Casimir bounds for a Heisenberg magnet on a graph of six sites and ten bonds

Site i has spin sᵢ and spin vector Sᵢ (ħ = 1). Enclose the lowest eigenvalue E₀ of
  (a) H = 2S₁·S₂ + S₁·S₃ + S₁·S₄ + 2S₂·S₅ + S₂·S₆ + 2S₃·S₄ + 2S₃·S₅ + S₃·S₆ + 2S₄·S₅ + S₄·S₆, with all spins 3/2
  (b) H = 2S₁·S₂ + 2S₁·S₃ + 2S₁·S₄ + 2S₂·S₅ + 2S₂·S₆ − S₃·S₄ + 2S₃·S₅ + 2S₃·S₆ + 2S₄·S₅ + 2S₄·S₆, with all spins 1/2
  (c) H = S₁·S₂ + S₁·S₃ + S₁·S₄ + S₂·S₅ + S₂·S₆ + S₃·S₄ + S₃·S₅ + S₃·S₆ + S₄·S₅ + S₄·S₆, with all spins 1/2
  (d) H = S₁·S₂ + S₁·S₃ + S₁·S₄ + S₂·S₅ + S₂·S₆ + S₃·S₄ + S₃·S₅ + S₃·S₆ + S₄·S₅ + S₄·S₆, with all spins 1

Bounds are rounded outwards (lower ones down, upper ones up). Percentages come from the rounded numbers as printed.

(a) Giving each term its own lowest eigenvalue, E₀ ≥ −225/4. Larger blocks can do better, and the addition of angular momenta solves some of them.

If the spins of two groups of sites add up to p ≥ q, the scalar product of their spin vectors is at least −q(p + 1). Allowing stars (a site with some of its neighbours), write H as the sum of the left sides in
  S₁·S₂ ≥ −(3/2)·(5/2) = −15/4
  S₂·(S₁ + S₅ + S₆) ≥ −(3/2)·(11/2) = −33/4
  S₃·(S₁ + S₄ + S₅ + S₆) ≥ −(3/2)·7 = −21/2
  S₄·(S₁ + S₃ + S₅ + S₆) ≥ −21/2
  S₅·(S₂ + S₃ + S₄) ≥ −33/4
The shared terms add up: 1 + 1 = 2 for S₁·S₂, S₂·S₅, S₃·S₄, S₃·S₅, S₄·S₅. So E₀ ≥ −165/4 = −41.25.

Over all pairs of a group with total spin S, Σ Sᵢ·Sⱼ = [S(S+1) − Σ sᵢ(sᵢ+1)]/2. Allowing fully connected groups, write H as the sum of the left sides in
  S₁·(S₂ + S₃ + S₄) ≥ −33/4
  S₂·(S₁ + S₅ + S₆) ≥ −33/4
  S₅·(S₂ + S₃ + S₄) ≥ −33/4
  S₃·S₄ + S₃·S₅ + S₄·S₅ ≥ (3/4 − 3·(15/4))/2 = −21/4
  S₃·S₄ + S₃·S₆ + S₄·S₆ ≥ −21/4
Here 1 + 1 = 2 for S₁·S₂, S₂·S₅, S₃·S₅, S₄·S₅, S₃·S₄. So E₀ ≥ −141/4 = −35.25. Allowing bipartite blocks (two groups with every bond between them) gains nothing.

For an upper bound, take the state with
  S₁ + S₅ + S₆ (spin 9/2) and S₂ + S₃ + S₄ (spin 9/2) coupled to spin 0, with scalar product −99/4
In a group of sites at its largest spin p, Sᵢ acts as sᵢ/p times the group's spin, and an inner bond gives sᵢsⱼ. This gives ⟨H⟩ = 2·(−11/4) − 11/4 − 11/4 + 2·(−11/4) − 11/4 + 2·(9/4) + 2·(−11/4) − 11/4 + 2·(−11/4) − 11/4 = −125/4 = −31.25.

Hence −35.25 ≤ E₀ ≤ −31.25, a gap of 13% of the trial energy's depth below the spectrum's mean (at 0). Numerically (uncertified) E₀ ≈ −31.3467, so the lower bound has 98% of the slack.

(b) Term by term, E₀ ≥ −55/4.

Allowing stars, write H as the sum of the left sides in
  −S₃·S₄ ≥ −1/4
  2S₁·(S₂ + S₃ + S₄) ≥ −2·(1/2)·(5/2) = −5/2
  2S₅·(S₂ + S₃ + S₄) ≥ −5/2
  2S₆·(S₂ + S₃ + S₄) ≥ −5/2
So E₀ ≥ −31/4 = −7.75.

For an upper bound, take the state with
  S₁ + S₅ + S₆ (spin 3/2) and S₂ + S₃ + S₄ (spin 3/2) coupled to spin 0, with scalar product −15/4
This gives ⟨H⟩ = 2·(−5/12) + 2·(−5/12) + 2·(−5/12) + 2·(−5/12) + 2·(−5/12) − 1/4 + 2·(−5/12) + 2·(−5/12) + 2·(−5/12) + 2·(−5/12) = −31/4 = −7.75. The bounds meet, so E₀ = −31/4 = −7.75.

(c) Term by term, E₀ ≥ −15/2.

Allowing stars, write H as the sum of the left sides in
  S₂·(S₁ + S₅ + S₆) ≥ −(1/2)·(5/2) = −5/4
  S₃·(S₁ + S₅ + S₆) ≥ −5/4
  S₄·(S₁ + S₃ + S₅ + S₆) ≥ −(1/2)·3 = −3/2
So E₀ ≥ −4.

Allowing fully connected groups, write H as the sum of the left sides in
  S₂·(S₁ + S₅ + S₆) ≥ −5/4
  (2/3)S₃·(S₁ + S₅ + S₆) ≥ −(2/3)·(1/2)·(5/2) = −5/6
  (2/3)S₄·(S₁ + S₅ + S₆) ≥ −5/6
  (1/3)[S₁·S₃ + S₁·S₄ + S₃·S₄] ≥ (1/3)(3/4 − 3·(3/4))/2 = −1/4
  (1/3)[S₃·S₄ + S₃·S₅ + S₄·S₅] ≥ −1/4
  (1/3)[S₃·S₄ + S₃·S₆ + S₄·S₆] ≥ −1/4
Here 2/3 + 1/3 = 1 for S₁·S₃, S₃·S₅, S₃·S₆, S₁·S₄, S₄·S₅, S₄·S₆; 1/3 + 1/3 + 1/3 = 1 for S₃·S₄. So E₀ ≥ −11/3 ≥ −3.6667. Allowing bipartite blocks gains nothing.

For an upper bound, take the state with
  S₁ + S₅ + S₆ (spin 3/2) and S₂ + S₃ + S₄ (spin 3/2) coupled to spin 0, with scalar product −15/4
This gives ⟨H⟩ = −5/12 − 5/12 − 5/12 − 5/12 − 5/12 + 1/4 − 5/12 − 5/12 − 5/12 − 5/12 = −7/2 = −3.5.

Hence −3.6667 ≤ E₀ ≤ −3.5, a gap of 4.8% of the trial energy's depth below the spectrum's mean (at 0). Numerically E₀ ≈ −3.5000, so the lower bound has all of the slack.

(d) Term by term, E₀ ≥ −20.

Allowing stars, write H as the sum of the left sides in
  S₂·(S₁ + S₅ + S₆) ≥ −1·4 = −4
  S₃·(S₁ + S₅ + S₆) ≥ −4
  S₄·(S₁ + S₃ + S₅ + S₆) ≥ −1·5 = −5
So E₀ ≥ −13.

Allowing fully connected groups, write H as the sum of the left sides in
  S₂·(S₁ + S₅ + S₆) ≥ −4
  (2/3)S₃·(S₁ + S₅ + S₆) ≥ −(2/3)·1·4 = −8/3
  (2/3)S₄·(S₁ + S₅ + S₆) ≥ −8/3
  (1/3)[S₁·S₃ + S₁·S₄ + S₃·S₄] ≥ (1/3)(0 − 3·2)/2 = −1
  (1/3)[S₃·S₄ + S₃·S₅ + S₄·S₅] ≥ −1
  (1/3)[S₃·S₄ + S₃·S₆ + S₄·S₆] ≥ −1
Here 2/3 + 1/3 = 1 for S₁·S₃, S₃·S₅, S₃·S₆, S₁·S₄, S₄·S₅, S₄·S₆; 1/3 + 1/3 + 1/3 = 1 for S₃·S₄. So E₀ ≥ −37/3 ≥ −12.3334. Allowing bipartite blocks gains nothing.

For an upper bound, take the state with
  S₁ + S₅ + S₆ (spin 3) and S₂ + S₃ + S₄ (spin 3) coupled to spin 0, with scalar product −12
This gives ⟨H⟩ = −4/3 − 4/3 − 4/3 − 4/3 − 4/3 + 1 − 4/3 − 4/3 − 4/3 − 4/3 = −11.

Hence −12.3334 ≤ E₀ ≤ −11, a gap of 12% of the trial energy's depth below the spectrum's mean (at 0). Numerically E₀ ≈ −11.0000, so the lower bound has all of the slack.